Moment hierarchy for the transverse-field Ising ferromagnet on the PtS net, h = 3

Spins 1/2 with Pauli matrices X, Y, Z sit on the infinite PtS net (square-planar and tetrahedral sites). Its 3D cell has four sites (A1, A2, B1, B2), and B1(0,1,0) is B1 shifted by (0,1,0) cells. Each cell's eight bonds are equivalent, with J = −1: A1–B1, A1–B1(0,1,0), A1–B2, A1–B2(0,1,0), A2–B1, A2–B1(1,0,0), A2–B2(0,0,−1), A2–B2(1,0,−1).
H = Σ J ZᵢZⱼ − h Σ Xᵢ counts each bond once, with h = 3. Bound the ground-state energy per site, e.

Bounds and proved ranges are rounded outwards (lower ends down, upper ends up), and a tiny safety margin can shift even round values. Gaps and percentages come from the printed numbers.

Let z be the mean of ⟨ZZ⟩ over the bonds and x(A), x(B) those of ⟨X⟩ over each letter's sites. Then e = −2z − 1.5 x(A) − 1.5 x(B). Squares give a first bound. Products are symmetrized, so that anticommuting strings cancel, and a string outside H is bounded by ±1.
Call A1 site 0 and B1, B2, B1(0,1,0), B2(0,1,0) sites 1 to 4, with T₁ = Z₀Z₁+Z₀Z₂+Z₀Z₃+Z₀Z₄ and T₂ = X₀. For V = −1.2 + 0.17 T₁ + T₂,
  0 ≤ V² = 1.44 − 0.408 T₁ − 2.4 T₂ + 0.0289 T₁² + 0.34 T₁T₂ + T₂².
On average T₁ = 4z, T₂ = x(A), T₁² ≤ 16, T₁T₂ = 0 and T₂² = 1, so −1.632 z − 2.4 x(A) ≥ −2.9024.
Call B1 site 0 and A1, A2, A1(0,−1,0), A2(−1,0,0) sites 1 to 4, with T₁ = Z₀Z₁+Z₀Z₂+Z₀Z₃+Z₀Z₄ and T₂ = X₀. For V = −1.2 + 0.17 T₁ + T₂,
  0 ≤ V² = 1.44 − 0.408 T₁ − 2.4 T₂ + 0.0289 T₁² + 0.34 T₁T₂ + T₂².
On average T₁ = 4z, T₂ = x(B), T₁² ≤ 16, T₁T₂ = 0 and T₂² = 1, so −1.632 z − 2.4 x(B) ≥ −2.9024.
Multiplying by 0.625 and 0.6005 and adding gives e ≥ −3.5569 + R, with the remainder R = 0.00002 z − 0.0588 x(B) (rounded away from zero). Since z ≥ −1 and x(B) ≤ 1, R ≥ −0.05882. So e ≥ −3.6158.

Any state bounds e from above. These repeat a unit along the given cell vectors, perhaps with commuting or disjoint gates on top, so that interval arithmetic can evaluate them on the infinite lattice.
optimized unit | repeated by | e ≤
four unentangled spins | (1,0,0) (0,1,0) (0,0,1) | −3.125 + 10⁻⁶
four spins with 8 commuting gates exp(−iθSᶻSᶻ), one a bond, in local axes | (1,0,0) (0,1,0) (0,0,1) | −3.1802
one 16-site cluster | (1,1,−1) (1,0,1) (0,2,0) | −3.1587
one 16-site cluster joined by four 4-site gates | (1,1,0) (1,−1,1) (1,−1,−1) | −3.1866

The matrix ⟨P†Q⟩ over any list of operators is positive semidefinite in every state. A ground state averaged over symmetries keeps its energy, so entries can be equated under translations and 16 point operations, and many vanish or coincide by spin symmetries and time reversal. Optimizing over the remaining entries, or moments, is a semidefinite program, whose dual certificate is verified in interval arithmetic. Lists are centred on A1 and B1, with 1 included, and reach is the sum of an operator's sites' distances from the centre, in bonds. For example, with A1, B1, B2, B1(0,1,0) as sites 0 to 3, the matrix's real part includes
P \ Q | Z₀ | Z₁ | Z₂ | Z₃ | iY₀
Z₀ | 1 | z | z | z | x(A)
Z₁ | z | 1 | ⟨Z₁Z₂⟩ | ⟨Z₁Z₃⟩ | 0
Z₂ | z | ⟨Z₁Z₂⟩ | 1 | ⟨Z₂Z₃⟩ | 0
Z₃ | z | ⟨Z₁Z₃⟩ | ⟨Z₂Z₃⟩ | 1 | 0
iY₀ | x(A) | 0 | 0 | 0 | 1

rung | operators added (how many at each centre) | moments | e ≥ | relative gap to −3.1866 | uncertified z, x(A), x(B) | seconds
1 | X, Y, Z to reach 1 (15+15); H's own bond strings to reach 1 (4+4) | 25 | −3.3287 | 4.5% | 0.44, 0.82, 0.82 | <0.1
2 | X, Y, Z to reach 2 (45+45); H's own bond strings to reach 3 (16+16) | 139 | −3.2471 | 1.9% | 0.40, 0.82, 0.82 | <0.1
3 | other Pauli strings on bonds to reach 1 (32+32) | 235 | −3.2290 | 1.3% | 0.36, 0.84, 0.84 | 0.1
4 | products of spins two steps apart to reach 2 (144+144) | 812 | −3.2218 | 1.1% | 0.34, 0.85, 0.85 | 0.9
5 | three-spin products to reach 2 (162+162) | 927 | −3.2199 | 1.0% | 0.33, 0.85, 0.85 | 3
6 | X, Y, Z to reach 3 (117+117); H's own bond strings to reach 5 (44+44); other Pauli strings on bonds to reach 3 (128+128) | 4333 | −3.2027 | 0.51% | 0.33, 0.85, 0.85 | 33
Three-spin products live on connected triples.

Starting from rung 5's −3.2199, each group of operators is either dropped or extended by one shell, and the extensions' gains were used to choose rung 6:
operators | e ≥ if dropped | next reach (how many) | moments | e ≥ if extended
X, Y, Z | −3.2201 | 3 (117+117) | 2450 | −3.2043
H's own bond strings | −3.2206 | 5 (44+44) | 1624 | −3.2196
other Pauli strings on bonds | −3.2204 | 3 (128+128) | 2436 | −3.2181
products of spins two steps apart | −3.2233 | not run | – | –
three-spin products | −3.2218 | not run | – | –
Dropping products of spins two steps apart costs most, 0.0034 or 10% of that rung's gap. Of the extensions that were run, that of X, Y, Z gains most, 0.0156 or 47% of that rung's gap. Adding other Pauli strings on bonds gained 0.0181 at first, but only 0.0005 of that is lost by dropping them now.

Rung 6 raises the −3.6158 worked out above to −3.2027, with a separate certificate that isn't printed. So −3.2027 ≤ e ≤ −3.1866, which is 0.0616 to 0.0777 below the unentangled state's −3.125. Quantum Monte Carlo on 1024 sites at temperature 1/10 gives an uncertified −3.1898 ± 0.0009. Minimizing and maximizing a mean under rung 5 and e ≤ −3.1866 bounds it too.
symmetry-averaged mean | rung 6, uncertified | best trial state | proved range
z | 0.328 | 0.335 | 0.166 to 0.520
x(A) | 0.849 | 0.839 | 0.704 to 0.953
x(B) | 0.849 | 0.839 | 0.704 to 0.953
ZZ on A1–A1(0,1,0) (2 steps) | 0.263 | not run | 0.028 to 0.523
ZZ on A1–A2 (2 steps) | 0.243 | not run | 0.039 to 0.503
ZZ on A1–B1(1,0,0) (3 steps) | 0.229 | not run | −0.057 to 0.497
ZZ on A1–B1(0,0,1) (3 steps) | 0.235 | not run | not run
ZZ on A1–A1(1,0,0) (4 steps) | 0.224 | not run | not run

At other values of h, rung 5 and a state with commuting gates, its repeating unit and angles chosen afresh for each row, give these bounds, beside the rung's uncertified means:
h | e ≥ | e ≤ | relative gap | z | x(A) | x(B) | ZZ on A1–A1(0,1,0)
0 | −2.0001 | −1.9999 | 0.010% | 1.00 | 0.00 | 0.00 | 1.00
1 | −2.1259 | −2.1256 | 0.014% | 0.94 | 0.25 | 0.25 | 0.94
2 | −2.5182 | −2.5104 | 0.31% | 0.72 | 0.54 | 0.54 | 0.71
4 | −4.1382 | −4.1204 | 0.43% | 0.16 | 0.95 | 0.95 | 0.09
5 | −5.1053 | −5.0976 | 0.15% | 0.11 | 0.98 | 0.98 | 0.04
7 | −7.0730 | −7.0705 | 0.035% | 0.07 | 0.99 | 0.99 | 0.02